Weighted clusters for the transverse-field Ising antiferromagnet on the octahedral lattice, h = 2

Spins 1/2 with Pauli matrices X, Y, Z sit on the infinite octahedral lattice (corner-sharing octahedra, as the anions of a cubic perovskite). Its 3D cell has three sites (A1 to A3), and A2(−1,0,0) is A2 shifted by (−1,0,0) cells. Each cell's twelve bonds are equivalent, with J = 1: A1–A2, A1–A2(−1,0,0), A1–A2(0,0,1), A1–A2(−1,0,1), A1–A3, A1–A3(−1,0,0), A1–A3(0,1,0), A1–A3(−1,1,0), A2–A3, A2–A3(0,1,0), A2–A3(0,0,−1), A2–A3(0,1,−1).
H = Σ J ZᵢZⱼ − h Σ Xᵢ counts each bond once, with h = 2. Bound the ground-state energy per site, e.

Bounds are rounded outwards (lower ones down, upper ones up). Unless stated otherwise, gaps and percentages come from the printed numbers.

Let z be the mean of ⟨ZZ⟩ over the bonds and x that of ⟨X⟩ over the sites. Then e = 4z − 2x. A site's X term anticommutes with its half of its bonds, of norm 4. Their squares add, so e ≥ −√(2² + 4²) ≥ −4.4722.

Any state bounds e from above. These repeat a unit along the given cell vectors, perhaps with commuting or disjoint gates on top, so that interval arithmetic can evaluate them on the infinite lattice.
optimized unit | repeated by | e ≤
three unentangled spins | (1,0,0) (0,1,0) (0,0,1) | −2.3333
three spins with 12 commuting gates exp(−iθSᶻSᶻ), one a bond, in local axes | (1,0,0) (0,1,0) (0,0,1) | −2.4034
one 12-site cluster | (1,1,0) (1,0,−2) (1,−1,0) | −2.3729
one 12-site cluster joined by three 4-site gates | (1,1,0) (1,0,−2) (1,−1,0) | −2.4018

For Anderson's cluster bound, spread one cell's total couplings, 12 for z and −6 for x, over the matching terms in a cluster, to make an operator W. Averaged over its symmetry copies, ⟨W⟩ = 3e in the ground state, so e ≥ λ/3 for its lowest eigenvalue λ. The weights can be tuned, and other terms added with weights that cancel over equivalent places, since neither changes that average. These are six of 48 clusters tried with tuned weights, each the best trade-off of bound and simplicity in its size range, except V, picked as a weaker contrast:
I, A1 with four of its eight neighbours: A1, A2(−1,0,0), A3(−1,0,0), A3(−1,1,0), A2(−1,0,1)
II, a square with two of its 18 neighbours: A1, A2, A1(1,0,0), A2(0,0,1), A3, A3(0,1,0)
III, A1 with its eight neighbours: A1, A2, A3, A2(−1,0,0), A2(0,0,1), A3(−1,0,0), A3(0,1,0), A2(−1,0,1), A3(−1,1,0)
IV, A1 with its eight neighbours and two further sites: A1, A2, A3, A2(−1,0,0), A2(0,0,1), A3(−1,0,0), A3(0,1,0), A2(−1,0,1), A3(−1,1,0), A1(1,0,0), A1(−1,0,0)
V, a square with six of its 16 neighbours and one further site: A1, A2, A1(0,0,−1), A2(−1,0,0), A1(−1,0,0), A1(−1,0,−1), A2(−2,0,0), A3(−1,0,0), A3(−1,1,0), A3(−1,0,−1), A3(−1,1,−1)
VI, a square with two of its 18 neighbours and eight further sites: A1, A2, A1(1,0,0), A2(0,0,1), A3, A3(0,1,0), A1(0,1,0), A1(0,−1,0), A2(0,1,0), A2(0,−1,0), A1(1,1,0), A1(1,−1,0), A2(0,1,1), A2(0,−1,1)

The table has certified lower bounds on e, with the number of free weights in brackets. The gap is from a row's best bound to the best trial state's energy, relative to that energy's magnitude, 2.4034.
cluster | sites | bonds | equal weights | tuned weights | added pair terms | added three-site terms | gap | seconds
I | 5 | 8 | −2.8577 | −2.6707 (2) | −2.6246 (4) | −2.6227 (11) | 9.1% | 0.1
II | 6 | 12 | −2.6227 | none free | none free | none free | 9.1% | 0.2
III | 9 | 16 | −2.7908 | −2.5736 (2) | −2.5689 (4) | −2.5613 (11) | 6.6% | 1
IV | 11 | 24 | −2.6000 | −2.5527 (4) | −2.5087 (11) | −2.5050 (35) | 4.2% | 4
V | 11 | 20 | −2.9954 | −2.5690 (6) | −2.5508 (27) | −2.5406 (117) | 5.7% | 31
VI | 14 | 28 | −2.6835 | −2.5480 (5) | −2.5007 (17) | not run | 4.0% | 25
On VI, tuned weights close 48% of the gap from −2.6835 and added pair terms 17%.

Number the sites of IV from 1 to 11. Each row's terms share its weight evenly.
for | terms | equal weight | mean in a ground state of that W | tuned weight
z | 1–2, 1–3, 1–4, 1–5, 1–6, 1–7, 1–8, 1–9 | 4 | −0.290 | 7.45
z | 2–3, 2–7, 3–5, 4–6, 4–9, 5–7, 6–8, 8–9 | 4 | −0.196 | 3.45
z | 2–10, 3–10, 4–11, 5–10, 6–11, 7–10, 8–11, 9–11 | 4 | −0.278 | 1.1
x | 1 | −6/11 | 0.618 | −2.81
x | 2, 3, 4, 5, 6, 7, 8, 9 | −48/11 | 0.816 | −3.04
x | 10, 11 | −12/11 | 0.776 | −0.15
Equal weights let x be 0.618 on site 1 but 0.816 on the equivalent site 2. Tuning gives these two terms the weights −2.8 and −0.38, and both means become 0.778 in a mixture of the tuned W's lowest states. With these rounded weights, interval Cholesky factorization proves W ≥ −7.6580, so e ≥ −2.5527.

That optimum still tells apart operators that the lattice makes equivalent. Added terms equalize the sets (a), (b) and (c) in turn, each the best of up to four tried, using five of the seven further free weights.
set | added terms | mean just before its turn | weight
(a) | Y₁Y₂, Y₁Y₃, Y₁Y₄, Y₁Y₅, Y₁Y₆, Y₁Y₇, Y₁Y₈, Y₁Y₉ | 0.145 | −1.01
(a) | Y₂Y₃, Y₂Y₇, Y₄Y₆, Y₄Y₉, Y₃Y₅, Y₅Y₇, Y₆Y₈, Y₈Y₉ | 0.212 | 1.19
(a) | Y₂Y₁₀, Y₃Y₁₀, Y₅Y₁₀, Y₇Y₁₀, Y₄Y₁₁, Y₆Y₁₁, Y₈Y₁₁, Y₉Y₁₁ | 0.150 | −0.18
(b) | Z₁Z₁₀, Z₁Z₁₁ | 0.305 | −0.73
(b) | Z₂Z₅, Z₃Z₇, Z₄Z₈, Z₆Z₉ | 0.493 | 0.73
(c) | X₁X₂, X₁X₃, X₁X₄, X₁X₅, X₁X₆, X₁X₇, X₁X₈, X₁X₉ | 0.603 | 0.9
(c) | X₂X₃, X₂X₇, X₄X₆, X₄X₉, X₃X₅, X₅X₇, X₆X₈, X₈X₉ | 0.587 | −0.7
(c) | X₂X₁₀, X₃X₁₀, X₅X₁₀, X₇X₁₀, X₄X₁₁, X₆X₁₁, X₈X₁₁, X₉X₁₁ | 0.599 | −0.2
The six earlier weights are now 8.08, 3.52, 0.4, −4.18, −1.73, −0.09. With this rounding, W ≥ −7.5347, so e ≥ −2.5116, a gain of 0.0411. With unrounded weights, the three steps bring 38%, 56% and 6% of the gain. The table's −2.5087 comes from a separate certificate, with all eleven free weights tuned to seven decimals.

The best lower bound is the table's entry for VI with added pair terms, whose certificate isn't printed. So −2.5007 ≤ e ≤ −2.4034, which is 0.0701 to 0.1674 below the unentangled state's −2.3333. Diagonalizing 12 sites with periods (1,1,1) (1,1,−1) (1,−1,1) gives an uncertified −2.4737.
uncertified mean | optimum of cluster VI | best trial state | difference × coefficient in e
z | −0.2440 | −0.2362 | 0.0312
x | 0.7624 | 0.7293 | 0.0662
The last column adds up to 0.0974, which differs from cluster VI's gap of 0.0973 owing to rounding.

Retuning cluster IV, without added terms, at other values of h gives these bounds, beside its uncertified means:
h | e ≥ | z | x
0.5 | −1.5684 | −0.33 | 0.52
1 | −1.8517 | −0.31 | 0.61
1.5 | −2.1816 | −0.28 | 0.70
2.5 | −2.9568 | −0.22 | 0.84
3 | −3.3852 | −0.19 | 0.88
4 | −4.2890 | −0.15 | 0.93
Used as a trial state at another h, the original ground state has energy e + (−x)(h − 2), which can't be below that row's bound. Since e ≤ −2.4034, h = 4 gives x ≤ (−4.2890 + 2.4034)/(−2) ≤ 0.943 and h = 0.5 gives x ≥ (−1.5684 + 2.4034)/1.5 ≥ 0.556.